The transverse-field Ising model on an 8-site fragment of the face-centred cubic lattice, at Γ = 1

With Pauli matrices on 8 sites, H = C − Γ Σ Xᵢ and C = Σ J ZᵢZⱼ over 10 bonds:
J = −1 on 1–3, 1–5, 2–6, 3–5, 3–8, 4–6, 4–7, 5–7, 5–8, 6–7
Bound the lowest energy E₀.

Bounds are rounded outwards (lower ones down, upper ones up), and the values g(b) are rounded down before they are summed. Errors come from the printed bounds.

C is least, −10, in 2 configurations, such as all up. So −10 − 8×1 = −18 ≤ E₀ ≤ −10. Give each site half of its bonds' energy, of size at most ½Σ|J|. Xᵢ anticommutes with that, so E₀ ≥ −√(1² + 0.5²) − 3×√(1² + 1²) − 3×√(1² + 1.5²) − √(1² + 2²) ≥ −13.006.

No off-diagonal element is positive, so E₀ ≥ min Hψ/ψ over configurations, for any ψ > 0 (Barta). Take ψ = r^(C/2) with r = 0.64. If flipping site i raises C by 2bᵢ, then Hψ/ψ = Σ g(bᵢ) with g(b) = −b/2 − 0.64ᵇ, which is at least −2.168 at b = 4, −1.763 at 3, −1.41 at 2, −1.14 at 1, −1 at 0, −1.063 at −1, −1.442 at −2, −2.315 at −3, −3.961 at −4. The worst configuration at each value of C:
C | configurations | down spins of the worst | Hψ/ψ
−10 | 2 | {} | g(4) + 3g(3) + 3g(2) + g(1) ≥ −12.827
−8 | 4 | {2} | g(4) + 2g(3) + 3g(2) + g(1) + g(−1) ≥ −12.127
−6 | 12 | {4} | g(4) + g(3) + 2g(2) + 3g(1) + g(−2) ≥ −11.613
−4 | 28 | {6} | g(4) + g(3) + 2g(2) + g(1) + g(0) + g(−1) + g(−3) ≥ −12.269
−2 | 40 | {5} | g(3) + g(2) + 3g(1) + 2g(0) + g(−4) ≥ −12.554
0 | 60 | {2,5} | g(2) + 3g(1) + 2g(0) + g(−1) + g(−4) ≥ −11.854
2 | 68 | {2,4,5,6} | 3g(1) + 3g(0) + g(−3) + g(−4) ≥ −12.696
4 | 36 | {5,6} | g(1) + 3g(0) + 2g(−1) + g(−3) + g(−4) ≥ −12.542
6 | 6 | {3,5,6} | g(0) + 3g(−1) + 3g(−2) + g(−3) ≥ −10.83
So Barta's bound is E₀ ≥ −12.827.

The eigenvector certifies −11.87228 ≤ E₀ ≤ −11.87227. It has mean X ≈ 0.48, and weight ≈ 0.58 on the 2 minima of C. Optimized Barta and Rayleigh bounds, with sizes counted after symmetry, and errors from that upper end relative to the 1.87227 that it gains below −10:
  log ψ ∝ C (1 parameter): −12.804 (50%) and −11.583 (15%)
  a weight per bond (8 parameters): −12.497 (33%) and −11.624 (13%)
  + ZᵢZⱼ at distance 2 (15 parameters): −12.129 (14%) and −11.795 (4.1%)
  + all ZᵢZⱼ (22 parameters): −12.068 (10%) and −11.834 (2.0%)
  + any function of each bᵢ (27 parameters): −11.952 (4.3%) and −11.859 (0.71%)
Minimizing ⟨H⟩ subject only to ⟨O†O⟩ ≥ 0 needs no enumeration. It gives −12.150 (15%; 73 moments) with O spanned by 1 and single Paulis, −12.150 (15%; 132 moments) with bond ZZ too and −11.896 (1.3%; 644 moments, 0.2 s) with all bond strings.

The two simple lower bounds at other fields, each retuned:
Γ | anticommutation ≥ | r | Barta ≥ | E₀ ≤
0.25 | −10.23 | 0.43 | −10.32 | −10.11
3 | −26.20 | 0.8405 | −25.73 | −24.98
10 | −80.70 | 0.9502 | −80.48 | −80.26